Closing an energy window from both sides: one B–C σ bond and two C–H σ bonds of the molecule B1=CN=CC1 with its C5–H9 bond stretched to 1.55 Å

The molecule C₃H₄BN (SMILES B1=CN=CC1, with its heavy atoms numbered from the left), with its C5–H9 bond stretched from 1.09 to 1.55 Å. Bond lengths in Å: B–C5 1.57; C5–H8 1.09. We keep 6 electrons in 6 localized RHF/6-31G* orbitals, and freeze the other 28. Filled in the mean field: 1 = σ(C5–H8), 2 = σ(C5–H9), 3 = σ(B–C5). Empty: 4 = σ*(B–C5), 5 = σ*(C5–H9), 6 = σ*(C5–H8).

H = Σ h_pq E_pq + ½ Σ (pq|rs)(E_pq E_rs − δ_qr E_ps), where E_pq = a_p†a_q + b_p†b_q, and a and b annihilate up and down electrons. Our bounds are for this finite model, defined by these rounded integrals, with h_pq = h_qp, (pq|rs) = (qp|rs) = (rs|pq) and all others zero. Repulsion integrals under 15 were replaced by their mean field. All energies are in millihartree.
h11 = −2885, h22 = −2453, h33 = −2832, h44 = −1955, h55 = −2131, h66 = −2002, h12 = −90, h13 = −130, h14 = 55, h15 = −47, h16 = −313, h23 = −87, h24 = 44, h25 = −402, h26 = −18, h34 = 379, h35 = −44, h36 = −51, h45 = −9, h46 = 5, h56 = 26
(11|11) = 687, (11|22) = 364, (11|33) = 402, (11|44) = 406, (11|55) = 394, (11|66) = 637, (22|22) = 528, (22|33) = 360, (22|44) = 356, (22|55) = 529, (22|66) = 363, (33|33) = 655, (33|44) = 588, (33|55) = 386, (33|66) = 406, (44|44) = 573, (44|55) = 386, (44|66) = 411, (55|55) = 569, (55|66) = 395, (66|66) = 643
(12|12) = 17, (13|13) = 17, (14|14) = 19, (15|15) = 21, (16|16) = 155, (23|23) = 18, (25|25) = 158, (26|26) = 15, (34|34) = 134, (35|35) = 20, (36|36) = 19, (45|45) = 19, (46|46) = 20, (56|56) = 20
(11|13) = 23, (11|25) = 111, (11|26) = 24, (11|34) = −97, (11|36) = 25, (11|45) = 24, (22|12) = 25, (22|15) = 23, (22|16) = 72, (22|23) = 23, (22|34) = −74, (22|35) = 22, (22|46) = 17, (33|14) = −27, (33|16) = 92, (33|24) = −22, (33|25) = 108, (33|26) = −15, (33|34) = −37, (33|56) = −24, (44|14) = −20, (44|16) = 97, (44|24) = −16, (44|25) = 111, (44|34) = −35, (44|56) = −17, (55|12) = 21, (55|15) = 20, (55|16) = 90, (55|23) = 18, (55|34) = −94, (55|35) = 18, (55|46) = 17, (66|13) = 15, (66|25) = 114, (66|26) = 19, (66|34) = −104, (66|36) = 18, (66|45) = 19
(12|15) = 18, (13|36) = 16, (14|46) = 16, (15|56) = 17, (16|25) = 43, (16|34) = −43, (23|35) = 18, (24|45) = 15, (25|34) = −45, (26|56) = 16, (35|45) = −17, (36|46) = −17

We want a narrow window on the energy E of the lowest singlet. Is the lower bound or the trial state more at fault? The variational 2-RDM (two-electron reduced density matrix) lower bound, or bootstrap, is a semidefinite program. Its unknowns are the one- and two-body moments (expectation values), and it minimizes ⟨H⟩ under conditions that the true state meets. The moments that it finds, the minimizer, need not be those of any state. They can be taken real, and averaged over spin rotations. We start with the sum rules ⟨N⟩ = 6, ⟨E_pq N⟩ = 6⟨E_pq⟩ and ⟨S²⟩ = 0, and with ⟨O†O⟩ ≥ 0 for every O that removes two electrons (the P condition), adds two (Q) or moves one (G). At each step we try further conditions, going on to larger ones, up to a limit, if none gains much. We shortlist them by their results, and from that list keep the cheapest that gains at least half as much as the best. We then try some larger trial states, and take the smallest that would gain more than that condition did. As if full CI were out of reach, we allow at most 148 coefficients.

For orbital 1, say, α1 = a1†a1, β1 = b1†b1, α1′ = 1 − α1, n1 = E11, m1 = 2 − n1, S1 is its spin, and z1, s1 and d1 project on zero, single and double occupation. A configuration lists the number of electrons in each orbital. The upper bound comes from a cheap configuration-interaction (CI) trial state, here CI in the configurations 222000, 202020, 022002 and 220200, at −10120.063. Its main configurations, with their weights rounded down, are 222000 96.0%, 202020 2.6%, 022002 0.72%, 220200 0.56%. We start from the minimizer's likeliest configuration, and add others, now and later, in order of their gains in perturbation theory. Numbers are computed in floating point unless they are called proved. Proved bounds are rounded outwards. Unproved energies and gains can be off by 1 in their last digit, as we round them so that they add up. Working uses the printed numbers, an expectation value given without working uses the unrounded moments, and a 0 may be a small number rounded.

Step 1. P, Q and G give −10132.191, which leaves a gap of 12.128. We show a few of the moments, rounded, in units of 10⁻⁴. We mostly pick ones that differ a lot from the trial state's, or that a test below depends on.
moment | meaning | trial state | minimizer
z3 | σ(B–C5) empty | 56 | 70
m1n5 | holes in σ(C5–H8) times electrons in σ*(C5–H9) | 0 | 128
m1n6 | holes in σ(C5–H8) times electrons in σ*(C5–H8) | 290 | 355
m2n4 | holes in σ(C5–H9) times electrons in σ*(B–C5) | 0 | 127
S2·S3 | spin correlation of σ(C5–H9) and σ(B–C5) | 0 | 12
E31² | a pair from σ(C5–H8) to σ(B–C5) | 0 | 74
E52E43 | electrons from σ(C5–H9) to σ*(C5–H9) and from σ(B–C5) to σ*(B–C5) | 0 | 873
Against the trial state, the minimizer changes the terms of H that move no electrons by +11.08. Among the others, it saves most on moving two electrons from σ(C5–H9) and σ(B–C5) to σ*(B–C5) and σ*(C5–H9) (−7.86), then two electrons from σ(C5–H8) and σ(C5–H9) to σ*(C5–H9) and σ*(C5–H8) (−6.90), then two electrons from σ(C5–H8) and σ(B–C5) to σ*(B–C5) and σ*(C5–H8) (−6.00).
With K = n4 + n5 + n6 electrons excited, ⟨K(K − 1)⟩/⟨K⟩ would be 1 for double excitations alone. It is 1.00 in the trial state and 1.62 in the minimizer, whose excitations come in larger bunches.

Erdahl's T1 condition is ⟨O†O + OO†⟩ ≥ 0 for any sum O of products of three annihilators. The three-body terms cancel. T2 is like T1, but for products of a creator followed by two annihilators. The negative eigenvalues of the whole T1 matrix, over spin orbitals, add up to −936 in those units, with most weight on products of the orbitals 235 (7%), 245 (6%), 156 (6%) and 125 (6%). Those of T2 add up to −4702, led by 2†16 (3%), 6†25 (3%), 5†25 (3%) and 5†16 (2%).

To find the numbered tests, we scan thousands of simple inequalities at the minimizer, and pick a few that it breaks, favouring short ones with a large estimated gain.

(1) This tests the amplitude for moving a pair from σ(C5–H8) to σ(B–C5) with the T1 operators u = a1b1a6, v = a3b3a6 and w = a2b2a6, writing (u,v) for ⟨u†v + vu†⟩.
(u,u) = ⟨α1β1α6 + α1′β1′α6′⟩ = ⟨½ n6 + z1 − ½ m1n6⟩ = ½(189) + 86 − ½(355) = 3
(v,v) = ⟨α3β3α6 + α3′β3′α6′⟩ = ⟨½ n6 + z3 − ½ m3n6⟩ = ½(189) + 70 − ½(91) = 119
(w,w) = ⟨α2β2α6 + α2′β2′α6′⟩ = ⟨½ n6 + z2 − ½ m2n6⟩ = ½(189) + 274 − ½(118) = 309.5
(u,v) = ⟨a3†b3†b1a1⟩ = ⟨½ E31²⟩ = ½(74) = 37
(u,w) = ⟨a2†b2†b1a1⟩ = ⟨½ E21²⟩ = ½(112) = 56
(v,w) = ⟨a3†b3†b2a2⟩ = ⟨½ E32²⟩ = ½(65) = 32.5
For O = 10u − 2v − w, (O,O) = 100(3) + 4(119) + 309.5 − 40(37) − 20(56) + 4(32.5) = −1384.5, which is impossible. The trial state gives 854.

(2) The spin of σ(C5–H9) can couple to σ(B–C5) only while that holds one electron, and S2·S3 is −¾ in a singlet and ¼ in a triplet. So S2·S3 ≤ ¼ s3.
⟨¼ s3 − S2·S3⟩ = ¼(23) − 12 = −6.25, which is impossible. The trial state gives 0.

T2′ extends T2 by letting each of its two squares add its own single annihilators, on any of the same orbitals, to O. Three sets in braces give the orbitals for each of O's three factors. We can ask that a few orbitals have a positive reduced density matrix, with only the electron numbers and spins that the other orbitals can complete. Its higher moments are new unknowns, shared with any other condition on those orbitals.
A condition's cost is its number of Lagrange multipliers: one for an equation or inequality, and r(r + 1)/2 for each spin block with r rows, which makes 2034 for P, Q and G. Its least eigenvalue is that of its matrix at the current minimizer, in the moments' units, with a row for each distinct product of operators. Its gain is the rise in the bound when we add it and solve again. A density matrix has a row for each allowed state. Higher moments are chosen to make the least eigenvalue as large as possible, even where kept conditions share them.
To search for good orbitals for a type of condition, we estimate the gains of many choices, solve with up to three of the most promising, and list the best. Other candidates may just take the orbitals of a numbered test. In all we solve with 11 conditions, and list 6.
condition | cost | least eigenvalue | gain
(1) with any coefficients | 6 | −15 | 0.414
(2) for every choice of orbitals | 30 | – | 0.020
T1 on {6}{1,2,3}{1,2,3} | 51 | −15 | 0.439
density matrix of {2,5,6} | 105 | −1.5 | 0.339
T1 on {1,2}{5,6}{2,4,5,6} | 289 | −21 | 0.458
T2′ on {1,2,6}†{5}{1,2,5} | 297 | −19 | 0.163
We keep (1) with any coefficients, and the gap falls to 11.714.

We can also lower the upper bound. The trial state has 4 coefficients, one for each spin-adapted configuration, and we try some with more.
trial state | coefficients | fall in energy
CI with no singly occupied orbital (DOCI) | 20 | 1.734
CI with at most two singly occupied orbitals | 110 | 2.443
multireference CISD (up to two electrons moved from 222000, 202020 or 022002) | 112 | 9.720
CISDT (up to three electrons moved from 222000) | 120 | 8.141
We move to CI with no singly occupied orbital (DOCI), at −10121.797, and the gap falls to 9.980.

Step 2. The unit is now 10⁻⁵.
moment | meaning | trial state | minimizer
z1 | σ(C5–H8) empty | 788 | 839
m2n4 | holes in σ(C5–H9) times electrons in σ*(B–C5) | 72 | 1261
n4n5 | electrons in σ*(B–C5) times electrons in σ*(C5–H9) | 70 | 1208
S1·S6 | spin correlation of σ(C5–H8) and σ*(C5–H8) | 0 | −182
E52E43 | electrons from σ(C5–H9) to σ*(C5–H9) and from σ(B–C5) to σ*(B–C5) | 0 | 8603
⟨K(K − 1)⟩/⟨K⟩ is 1.57, against 1.04 in the trial state.

The negative eigenvalues of T1 add up to −8425, led by 235 (8%), 156 (8%), 146 (7%) and 234 (7%). Those of T2 add up to −41022, led by 5†34 (3%), 5†25 (3%), 3†25 (3%) and 4†25 (3%).

(3) An odd number of electrons in σ*(C5–H8) leaves a net spin. With Y = n6 − 1 and T = 2 S1 + S6, Y + 2Tz is odd, so its square is at least 1, and averaging over rotations gives 3Y² + 4T² ≥ 3.
⟨Y²⟩ = ⟨1 − n6 + 2 d6⟩ = 100000 − 1904 + 2(783) = 99662
⟨T²⟩ = ⟨3 s1 + ¾ s6 + 4 S1·S6⟩ = 3(217) + ¾(338) + 4(−182) = 176.5
⟨3Y² + 4T² − 3⟩ = 3(99662) + 4(176.5) − 300000 = −308, which is impossible. The trial state gives 0.

(4) W = S1·S6 − S1·S2 vanishes unless σ(C5–H8) has an unpaired electron. If only orbital 6 has one too, W ≥ −¾, and if only 2 has, W ≥ −¼. If both have, W is 0 in the quartet and ±½√3 in the doublets. So, rounding down, W ≥ −⅞ s1.
⟨⅞ s1 + S1·S6 − S1·S2⟩ = ⅞(217) + (−182) − 140 ≈ −132, which is impossible. The trial state gives 0.

We solve with 13 conditions, and list 7.
condition | cost | least eigenvalue | gain
(3) alone | 1 | – | 0.018
(3) for every choice of orbitals | 30 | – | 0.020
(4) for every choice of orbitals | 120 | – | 0.061
T1 on {4,5}{2,3,5}{2,3,5} | 130 | −199 | 0.341
T1 on {1,2}{5,6}{2,4,5,6} | 289 | −225 | 0.276
T2 on {2,3,4,5}†{2,3}{3,4} | 484 | −198 | 0.236
T2′ on {2,5}†{2,3}{2,3,4,5} | 583 | −197 | 0.225
We keep T1 on {4,5}{2,3,5}{2,3,5}, and the gap falls to 9.639.

trial state | coefficients | fall in energy
the same CI with 211110, 121101 and 112011 added | 26 | 7.196
CISD (up to two electrons moved from 222000) | 55 | 6.376
multireference CISD (up to two electrons moved from 222000 or 202020) | 85 | 7.707
multireference CISD (up to two electrons moved from 222000, 202020 or 022002) | 112 | 7.986
We move to the same CI with 211110, 121101 and 112011 added, at −10128.993, and the gap falls to 2.443.

Step 3. The unit is now 10⁻⁴.
moment | meaning | trial state | minimizer
m1m2 | holes in σ(C5–H8) times holes in σ(C5–H9) | 22 | 109
m1m3 | holes in σ(C5–H8) times holes in σ(B–C5) | 13 | 60
m1n6 | holes in σ(C5–H8) times electrons in σ*(C5–H8) | 310 | 345
m2n6 | holes in σ(C5–H9) times electrons in σ*(C5–H8) | 23 | 112
E52² | a pair from σ(C5–H9) to σ*(C5–H9) | −3157 | −3224
Against the trial state, the minimizer changes the terms of H that move no electrons by +5.23. Among the others, it saves most on moving a pair from σ(C5–H9) to σ*(C5–H9) (−1.05), then two electrons from σ(C5–H8) and σ(C5–H9) to σ*(C5–H9) and σ*(C5–H8) (−0.89), then a pair from σ(B–C5) to σ*(B–C5) (−0.86).
⟨K(K − 1)⟩/⟨K⟩ is 1.42, against 1.05 in the trial state.

The negative eigenvalues of T1 add up to −608, led by 146 (9%), 125 (8%), 235 (7%) and 256 (7%). Those of T2 add up to −2636, led by 1†25 (3%), 3†16 (3%), 2†16 (3%) and 6†25 (3%).

(5) This tests the amplitude for moving a pair from σ*(C5–H9) to σ*(C5–H8) with the T1 operators u = a1a6b6, v = a1a4b4 and w = a1a5b5.
(u,u) = ⟨α1α6β6 + α1′α6′β6′⟩ = ⟨½ m1 + d6 − ½ m1n6⟩ = ½(192) + 79 − ½(345) = 2.5
(v,v) = ⟨α1α4β4 + α1′α4′β4′⟩ = ⟨½ m1 + d4 − ½ m1n4⟩ = ½(192) + 63 − ½(71) = 123.5
(w,w) = ⟨α1α5β5 + α1′α5′β5′⟩ = ⟨½ m1 + d5 − ½ m1n5⟩ = ½(192) + 275 − ½(113) = 314.5
(u,v) = ⟨a6†b6†b4a4⟩ = ⟨½ E64²⟩ = ½(44) = 22
(u,w) = ⟨a6†b6†b5a5⟩ = ⟨½ E65²⟩ = ½(68) = 34
(v,w) = ⟨a5†b5†b4a4⟩ = ⟨½ E54²⟩ = ½(10) = 5
For O = 9u − v − w, (O,O) = 81(2.5) + 123.5 + 314.5 − 18(22) − 18(34) + 2(5) = −357.5, which is impossible. The trial state gives 149. Mixing in 357.5/506.5 ≈ 71% of the trial state would repair it, so alone it can close at most that much of the gap.

(6) This tests the amplitude for moving an electron from σ(C5–H9) to σ*(C5–H8) with the T2 operators u = a3†a1a6, v = b1†b3a6 and w = a3†a1a2.
(u,u) = ⟨α1α3′α6 + α1′α3α6′⟩ = ⟨½ m1 − ¼ m1m3 − ¼ m1n6 + ¼ m3n6 − ⅓ S1·S3 + ⅓ S1·S6 − ⅓ S3·S6⟩ = ½(192) − ¼(60) − ¼(345) + ¼(65) − ⅓(2) + ⅓(−18) − ⅓(−3) ≈ 5.3
(v,v) = ⟨β1′β3α6 + β1β3′α6′⟩ = ⟨½ m3 − ¼ m1m3 + ¼ m1n6 − ¼ m3n6 − ⅓ S1·S3 + ⅓ S1·S6 − ⅓ S3·S6⟩ = ½(159) − ¼(60) + ¼(345) − ¼(65) − ⅓(2) + ⅓(−18) − ⅓(−3) ≈ 129
(w,w) = ⟨α1α2α3′ + α1′α2′α3⟩ = ⟨½ m3 + ¼ m1m2 − ¼ m1m3 − ¼ m2m3 + ⅓ S1·S2 − ⅓ S1·S3 − ⅓ S2·S3⟩ = ½(159) + ¼(109) − ¼(60) − ¼(67) + ⅓(7) − ⅓(2) − ⅓(4) ≈ 75
(u,v) = ⟨a3†b3†b1a1⟩ = ⟨½ E31²⟩ = ½(46) = 23
(u,w) = ⟨−a6†a2α1′ + a6†a2α3′⟩ = ⟨−⅙ E62m1 + ⅙ E62m3 − ⅙ E61E12 + ⅙ E63E32⟩ = −⅙(19) + ⅙(−77) − ⅙(5) + ⅙(−40) = −23.5
(v,w) = 0
For O = 5u − v + w, (O,O) = 25(5.3) + 129 + 75 − 10(23) + 10(−23.5) − 2(0) = −128.5, which is impossible. The trial state gives 128. So alone it can close at most 128.5/256.5 ≈ 50% of the gap.

We solve with 12 conditions, and list 8.
condition | cost | least eigenvalue | gain
(6) alone | 1 | – | 0.053
(5) alone | 1 | – | 0.064
(6) with any coefficients | 6 | −5.7 | 0.057
(5) with any coefficients | 6 | −5.3 | 0.075
density matrix of {1,2,6} | 105 | −1.0 | 0.127
T2′ on {1,2,3,4,5}†{2}{5} | 225 | −6.6 | 0.080
T1 on {1,2}{5,6}{2,4,5,6} | 289 | −15 | 0.211
density matrices of {1,2,5}, {1,2,6} and {1,5,6} | 315 | −1.1 | 0.209
We keep the density matrix of {1,2,6}, and the gap falls to 2.316.

trial state | coefficients | fall in energy
the same CI with 101121, 211020 and 112020 added | 30 | 0.369
the same CI with 101121, 211020, 112020, 011112, 121002, 110211, 121200 and 202110 added | 37 | 0.701
CI with a fixed number of electrons in each group of orbitals (2 in {1,6}, 2 in {2,5}, 2 in {3,4}) | 37 | −0.211
multireference CISD (up to two electrons moved from 222000, 202020 or 022002) | 112 | 0.790
We move to the same CI with 101121, 211020 and 112020 added, at −10129.362, and the gap falls to 1.947.

Step 4.
moment | meaning | trial state | minimizer
m1n4 | holes in σ(C5–H8) times electrons in σ*(B–C5) | 16 | 71
m1n5 | holes in σ(C5–H8) times electrons in σ*(C5–H9) | 28 | 87
E31 | an electron from σ(C5–H8) to σ(B–C5) | −1 | 27
E43² | a pair from σ(B–C5) to σ*(B–C5) | −1473 | −1542
E61² | a pair from σ(C5–H8) to σ*(C5–H8) | −1681 | −1732
⟨K(K − 1)⟩/⟨K⟩ is 1.35, against 1.05 in the trial state.

The negative eigenvalues of T1 add up to −529, led by 146 (10%), 235 (9%), 125 (7%) and 156 (6%). Those of T2 add up to −2213, led by 3†16 (3%), 2†16 (3%), 1†25 (3%) and 6†25 (3%).

(7) This tests the amplitude for moving an electron from σ(C5–H8) to σ(B–C5) with the T1 operators u = a1a3a4, v = a1a4a6 and w = a3a4a6.
(u,u) = ⟨α1α3α4 + α1′α3′α4′⟩ = ⟨½ n4 + ¼ m1m3 − ¼ m1n4 − ¼ m3n4 + ⅓ S1·S3 + ⅓ S1·S4 + ⅓ S3·S4⟩ = 0
(v,v) = ⟨α1α4α6 + α1′α4′α6′⟩ = ⟨½ m1 − ¼ m1n4 − ¼ m1n6 + ¼ n4n6 + ⅓ S1·S4 + ⅓ S1·S6 + ⅓ S4·S6⟩ = 2
(w,w) = ⟨α3α4α6 + α3′α4′α6′⟩ = ⟨½ m3 − ¼ m3n4 − ¼ m3n6 + ¼ n4n6 + ⅓ S3·S4 + ⅓ S3·S6 + ⅓ S4·S6⟩ = 2
(u,v) = ⟨a6†a3α1′ − a6†a3α4⟩ = ⟨⅙ E63m1 − ⅙ E63n4 + ⅙ E61E13 + ⅙ E43E64⟩ = 3
(u,w) = ⟨−a6†a1α3′ + a6†a1α4⟩ = ⟨−⅙ E61m3 + ⅙ E61n4 − ⅙ E63E31 − ⅙ E41E64⟩ = 0
(v,w) = ⟨−a3†a1 + a3†a1α4 + a3†a1α6⟩ = ⟨−½ E31 + ⅙ E31n4 + ⅙ E31n6 − ⅙ E41E34 − ⅙ E61E36⟩ = −6
For O = u − v − w, (O,O) = 0 + 2 + 2 − 2(3) − 2(0) + 2(−6) = −14, which is impossible. The trial state gives 3.3.

We solve with 11 conditions, and list 6.
condition | cost | least eigenvalue | gain
T1 on {4}{1,3}{3,6} | 34 | −4.7 | 0.061
T2 on {1,2,3,5,6}†{5}{1,2} | 265 | −8.0 | 0.104
T1 on {1,2}{5,6}{2,4,5,6} | 289 | −14 | 0.096
T1 on {1,3,5}{1,2,3,6}{1,2,5,6} | 796 | −17 | 0.433
density matrix of {1,3,4,6} | 860 | −0.55 | 0.455
T2′ on {1,2,3,4}†{1,3}{4,6} | 1039 | −11 | 0.183
We keep T1 on {1,3,5}{1,2,3,6}{1,2,5,6}, and the gap falls to 1.514.

trial state | coefficients | fall in energy
the same CI with 011112, 121002 and 121200 added | 34 | 0.230
the same CI with 011112, 121002, 121200, 110211, 202110, 112002, 122010 and 211200 added | 40 | 0.394
multireference CISD (up to two electrons moved from 222000 or 202020) | 85 | 0.142
multireference CISD (up to two electrons moved from 222000, 202020 or 022002) | 112 | 0.421
The condition gained more, so the trial state stays.

Step 5.
moment | meaning | trial state | minimizer
m3n4 | holes in σ(B–C5) times electrons in σ*(B–C5) | 246 | 274
m3n6 | holes in σ(B–C5) times electrons in σ*(C5–H8) | 15 | 62
n4n6 | electrons in σ*(B–C5) times electrons in σ*(C5–H8) | 14 | 61
E43² | a pair from σ(B–C5) to σ*(B–C5) | −1473 | −1523
E42E53 | electrons from σ(C5–H9) to σ*(B–C5) and from σ(B–C5) to σ*(C5–H9) | −408 | −559
Against the trial state, the minimizer changes the terms of H that move no electrons by +3.26. Among the others, it saves most on moving a pair from σ(B–C5) to σ*(B–C5) (−0.67), then two electrons from σ(C5–H9) and σ(B–C5) to σ*(B–C5) and σ*(C5–H9) (−0.60), then a pair from σ(C5–H8) to σ*(C5–H8) (−0.60).
⟨K(K − 1)⟩/⟨K⟩ is 1.26, against 1.05 in the trial state.

The negative eigenvalues of T1 add up to −261, led by 146 (11%), 136 (9%), 134 (8%) and 346 (8%). Those of T2 add up to −1126, led by 4†25 (5%), 4†16 (4%), 1†34 (4%) and 4†34 (3%).

(8) This tests the amplitude for moving a pair from σ*(B–C5) to σ*(C5–H8) with the T2 operators u = b6†a3a4 and v = b4†a3a6.
(u,u) = ⟨α3α4β6′ + α3′α4′β6⟩ = ⟨½ n4 − ¼ m3n4 + ¼ m3n6 − ¼ n4n6 + ⅓ S3·S4 + ⅓ S3·S6 + ⅓ S4·S6⟩ = ½(154) − ¼(274) + ¼(62) − ¼(61) + ⅓(−20) + ⅓(−2) + ⅓(0) ≈ 1.4
(v,v) = ⟨α3β4′α6 + α3′β4α6′⟩ = ⟨½ n6 + ¼ m3n4 − ¼ m3n6 − ¼ n4n6 + ⅓ S3·S4 + ⅓ S3·S6 + ⅓ S4·S6⟩ = ½(182) + ¼(274) − ¼(62) − ¼(61) + ⅓(−20) + ⅓(−2) + ⅓(0) ≈ 121
(u,v) = ⟨−a6†b6†b4a4⟩ = ⟨−½ E64²⟩ = −½(42) = −21
For O = 7u + v, (O,O) = 49(1.4) + 121 + 14(−21) ≈ −104, which is impossible. The trial state gives 31.

We solve with 11 conditions, and list 6.
condition | cost | least eigenvalue | gain
T2 on {4,6}†{3}{4,6} | 46 | −3.0 | 0.037
density matrix of {3,4,6} | 105 | −0.45 | 0.097
T1 on {3,4}{1,2,3,5}{1,2,4,5} | 573 | −5.8 | 0.290
density matrix of {1,3,4,6} | 860 | −0.52 | 0.332
T2 on {1,4,5,6}†{3,6}{1,4,6} | 1200 | −6.9 | 0.113
T2′ on {1,3,4,5,6}†{4,6}{3,4,6} | 1395 | −7.3 | 0.118
We keep T1 on {3,4}{1,2,3,5}{1,2,4,5}, and the gap falls to 1.224.

trial state | coefficients | fall in energy
the same CI with 011112, 121002 and 121200 added | 34 | 0.230
the same CI with 011112, 121002, 121200, 110211, 202110, 112002, 122010 and 211200 added | 40 | 0.394
multireference CISD (up to two electrons moved from 222000 or 202020) | 85 | 0.142
multireference CISD (up to two electrons moved from 222000, 202020 or 022002) | 112 | 0.421
We move to the same CI with 011112, 121002, 121200, 110211, 202110, 112002, 122010 and 211200 added, at −10129.756, and the gap falls to 0.830.

We stop here, at our limit of five steps.

These five additions cost 1610. Leaving out each addition in turn would lose 0.001, 0.003, 0.000, 0.383 and 0.290. So the density matrix of {1,2,6} could now be dropped. For comparison, with the last trial state, P, Q and G would leave 0.618 with all of T1 at a cost of 2695, or 0.166 with all of T2′ at a cost of 30201.

For the conditions that we kept, the Lagrange multipliers write H as a constant plus terms with nonnegative expectation values (a sum-of-squares certificate, too long to print). Rounding them and the trial state, checking in exact arithmetic and rounding the result outwards proves −10130.587 ≤ E ≤ −10129.755.
Evaluating the certificate in the trial state shows where the remaining gap is, rounded so as to add up: 0.032 in P, 0.032 in Q, 0.488 in G, 0.004 in (1) with any coefficients, 0.011 in T1 on {4,5}{2,3,5}{2,3,5}, 0.185 in T1 on {1,3,5}{1,2,3,6}{1,2,5,6} and 0.078 in T1 on {3,4}{1,2,3,5}{1,2,4,5}. The other condition has under 0.001. Full CI, which is affordable here, gives −10129.870, so 0.114 of the gap is the trial state's own error.